Adsorbed layer on the rectangular lattice, with a hard core, V₅, V₆ and V₇′

The infinite rectangular lattice consists of the integer points (x, y), with metric R² = x² + 2y². Each site has an occupation n = 0 or 1, and H = Σ V nᵢnⱼ, counting each pair once, with couplings labelled by symmetry class. No two particles may form a pair of class 1, 2, 3 or 4. The particles model adatoms on the hollow sites of an fcc(110) face, ignoring any lower symmetry of the substrate.

class | R² | example | pairs per site
1 | 1 | (0,0) to (1,0) | 1
2 | 2 | (0,0) to (0,1) | 1
3 | 3 | (0,0) to (1,1) | 2
4 | 4 | (0,0) to (2,0) | 1
5 | 6 | (0,0) to (2,1) | 2
6 | 8 | (0,0) to (0,2) | 1
7′ | 9 | (0,0) to (3,0) | 1

Bound the least energy per site E₀ at each coverage θ from 0 to close packing, for (V₅, V₆, V₇′) = (12, −9, 8), (5, 1, −2), (3, 2, −1), (8, −4, −5), (10, 6, 1), (12, 3, 5) and (3, 2, 2).

With spatial averages θ = ⟨n⟩ and P = ⟨nᵢnⱼ⟩, the energy per site is E = 2V₅P₅ + V₆P₆ + V₇′P₇′. An inequality that holds in every state of a small cluster can be averaged over all the cluster's symmetry images. That makes it a linear constraint on these moments in any configuration, periodic or not. Below, a, b, c, … are the values on a cluster's sites, in order, and brackets give the classes of their pairs. Coexisting domains of two structures attain the chord between their points (θ, E). Kanamori's method proves a chord to be E₀ by writing E minus the chord as a sum of nonnegative terms.

For (12, −9, 8), E = 24P₅ − 9P₆ + 8P₇′. A search of periodic cells suggests these structures, with moments (θ, P₅, P₆, P₇′):
I: the empty lattice; (0, 0, 0, 0); E = 0
II: particles only where x + 3y ≡ 0 mod 6 (6-site cell); (1/6, 0, 1/6, 0); E = −3/2
III: particles only where x + 2y ≡ 0 mod 4 (4-site cell); (1/4, 1/4, 1/4, 0); E = 15/4

On the pair a (0,0), b (0,2) [in class 6], L₁ = ⟨b(1−a)⟩ = θ − P₆ ≥ 0.
Chord I–II is exact, as E + 9θ = 9L₁ + 24P₅ + 8P₇′ ≥ 0.
On the 6-site cluster a (0,0), b (1,0), c (2,0), d (0,1), e (1,1), f (2,1) [ab, ac, ad, ae, bc, bd, be, bf, ce, cf, de, df, ef excluded; af, cd in class 5], the integer N = a+b+c+d+e+f has ⟨N⟩ = 6θ and ⟨N²⟩ = 6θ + 4P₅, so (N−1)(N−2) ≥ 0 gives L₂ = 1 − 6θ + 2P₅ ≥ 0.
Chord II–III is exact, as E − (63θ − 12) = 9L₁ + 12L₂ + 8P₇′ ≥ 0.
On (0,0), (3,0), (1,1) [ac excluded; bc in 5; ab in 7′], (a−b+c)(a−b+c−1) ≥ 0 gives L₃ = θ − P₅ − P₇′ ≥ 0.
Also 1/4 − θ = (1/4)L₂ + (1/2)L₃ + (1/2)P₇′, so III is close-packed.

So at chemical potential μ the ground state has θ = 1/6 for −9 < μ < 63. A linear program at fixed θ also bounds E₀, starting from the range that the one-site moment leaves each term alone (Fréchet's inequalities). The table gives its bound at the θ of II and III as larger clusters are admitted, and the worst gap there, relative to |E| = 15/4 of III.

θ | 1/6 | 1/4 | gap
each term alone (Fréchet) | −3/2 | −9/4 | 160%
plus L on ≤ 3 sites | −3/2 | −9/4 | 160%
plus L on ≤ 6 sites | −3/2 | 15/4 | 0

For (5, 1, −2), E = 10P₅ + P₆ − 2P₇′. The candidates are:
I: θ = 0, E = 0
IV: particles only where 2x − y ≡ 0 mod 6 (6-site cell); (1/6, 0, 0, 1/6); E = −1/3
III: θ = 1/4, E = 11/4

Chord I–IV is exact, as E + 2θ = 2L₃ + 12P₅ + P₆ ≥ 0.
On a (0,−1), b (−2,0), c (1,0), d (0,1) [ac, cd excluded; ab, bd in 5; ad in 6; bc in 7′], N = a−b+c+d has ⟨N⟩ = 2θ and ⟨N²⟩ = 4θ − 4P₅ + 2P₆ − 2P₇′, so N(N−1) ≥ 0 gives L₄ = θ − 2P₅ + P₆ − P₇′ ≥ 0.
Chord IV–III is exact, as E − (37θ − 13/2) = (13/2)L₂ + L₃ + L₄ ≥ 0.
So θ = 1/6 for −2 < μ < 37. At θ = 1/4 the linear program's bound, with Fréchet's inequalities always kept, drops from 11/4 to −1/2 without L₂ and 5/2 without L₄. No other single L matters there.

For (3, 2, −1), E = 6P₅ + 2P₆ − P₇′. The candidates are:
I: θ = 0, E = 0
IV: θ = 1/6, E = −1/6
V: particles only where 2x − y ≡ 0 mod 5 (5-site cell); (1/5, 1/10, 0, 0); E = 3/5
III: θ = 1/4, E = 2

Chord I–IV is exact, as E + θ = L₃ + 7P₅ + 2P₆ ≥ 0.
Chord IV–V is exact, as E − (23θ − 4) = 4L₂ + L₄ + P₆ ≥ 0.
Chord V–III is exact, as E − (28θ − 5) = 5L₂ + 2L₄ + P₇′ ≥ 0.
So θ = 1/6 for −1 < μ < 23 and θ = 1/5 for 23 < μ < 28. At θ = 1/4 the linear program's bound drops from 2 to −1/4 without L₂ and 3/2 without L₄. No other single L matters there.

For (8, −4, −5), E = 16P₅ − 4P₆ − 5P₇′. The candidates are:
I: θ = 0, E = 0
VI: particles only where 2x + 3y ≡ 0 mod 6 (6-site cell); (1/6, 0, 1/6, 1/6); E = −3/2
III: θ = 1/4, E = 3

Chord I–VI is exact, as E + 9θ = 4L₁ + 5L₃ + 21P₅ ≥ 0.
Chord VI–III is exact, as E − (54θ − 21/2) = 4L₁ + (21/2)L₂ + 5L₃ ≥ 0.
So θ = 1/6 for −9 < μ < 54. At θ = 1/4 the linear program's bound drops from 3 to −9/4 without L₂. No other single L matters there.

For (10, 6, 1), E = 20P₅ + 6P₆ + P₇′. The candidates are:
I: θ = 0, E = 0
VII: particles only where 2x − y ≡ 0 mod 7 (7-site cell); (1/7, 0, 0, 0); E = 0
IV: θ = 1/6, E = 1/6
V: θ = 1/5, E = 2
III: θ = 1/4, E = 13/2

Chord I–VII is exact, as E = 20P₅ + 6P₆ + P₇′ ≥ 0.
On a (0,0), b (1,0), c (2,0), d (−1,1), e (0,1), f (1,1), g (2,1), k (0,2), l (1,2), add these lines, whose means follow the arrows:
  −(a + b + d + e + f + g + k) → −7θ
  ag + bd + dl + gk → 4P₅
  ak → P₆
  dg → P₇′
  bk − cl → 0, in a further class 7, with R² = 9
Over 26 allowed states the least sum is −1, so L₅ = 1 − 7θ + 4P₅ + P₆ + P₇′ ≥ 0.
Chord VII–IV is exact, as E − (7θ − 1) = L₅ + 16P₅ + 5P₆ ≥ 0.
Chord IV–V is exact, as E − (55θ − 9) = 8L₂ + L₅ + 5P₆ ≥ 0.
Chord V–III is exact, as E − (90θ − 16) = 16L₂ + 6L₄ + 7P₇′ ≥ 0.
So θ = 1/7 for 0 < μ < 7, θ = 1/6 for 7 < μ < 55 and θ = 1/5 for 55 < μ < 90. At θ = 1/4 the linear program's bound drops from 13/2 to 10/3 without L₂ and 5 without L₄. No other single L matters there.

For (12, 3, 5), E = 24P₅ + 3P₆ + 5P₇′. The candidates are:
I: θ = 0, E = 0
VII: θ = 1/7, E = 0
II: θ = 1/6, E = 1/2
V: θ = 1/5, E = 12/5
III: θ = 1/4, E = 27/4

Chord I–VII is exact, as E = 24P₅ + 3P₆ + 5P₇′ ≥ 0.
Chord VII–II is exact, as E − (21θ − 3) = 3L₅ + 12P₅ + 2P₇′ ≥ 0.
Chord II–V is exact, as E − (57θ − 9) = 6L₂ + 3L₅ + 2P₇′ ≥ 0.
Chord V–III is exact, as E − (87θ − 15) = 15L₂ + 3L₄ + 8P₇′ ≥ 0.
So θ = 1/7 for 0 < μ < 21, θ = 1/6 for 21 < μ < 57 and θ = 1/5 for 57 < μ < 87. At θ = 1/4 the linear program's bound drops from 27/4 to 43/12 without L₂ and 6 without L₄. No other single L matters there.

For (3, 2, 2), E = 6P₅ + 2P₆ + 2P₇′. The candidates are:
I: θ = 0, E = 0
VII: θ = 1/7, E = 0
V: θ = 1/5, E = 3/5
III: θ = 1/4, E = 2

Chord I–VII is exact, as E = 6P₅ + 2P₆ + 2P₇′ ≥ 0.
Chord VII–V is exact, as E − ((21/2)θ − 3/2) = (3/2)L₅ + (1/2)P₆ + (1/2)P₇′ ≥ 0.
Chord V–III is exact, as E − (28θ − 5) = 5L₂ + 2L₄ + 4P₇′ ≥ 0.
So θ = 1/7 for 0 < μ < 21/2 and θ = 1/5 for 21/2 < μ < 28. At θ = 1/4 the linear program's bound drops from 2 to 7/6 without L₂ and 3/2 without L₄. No other single L matters there.

The searches whose results were kept took 0.07 s, with candidate clusters and inequalities already listed.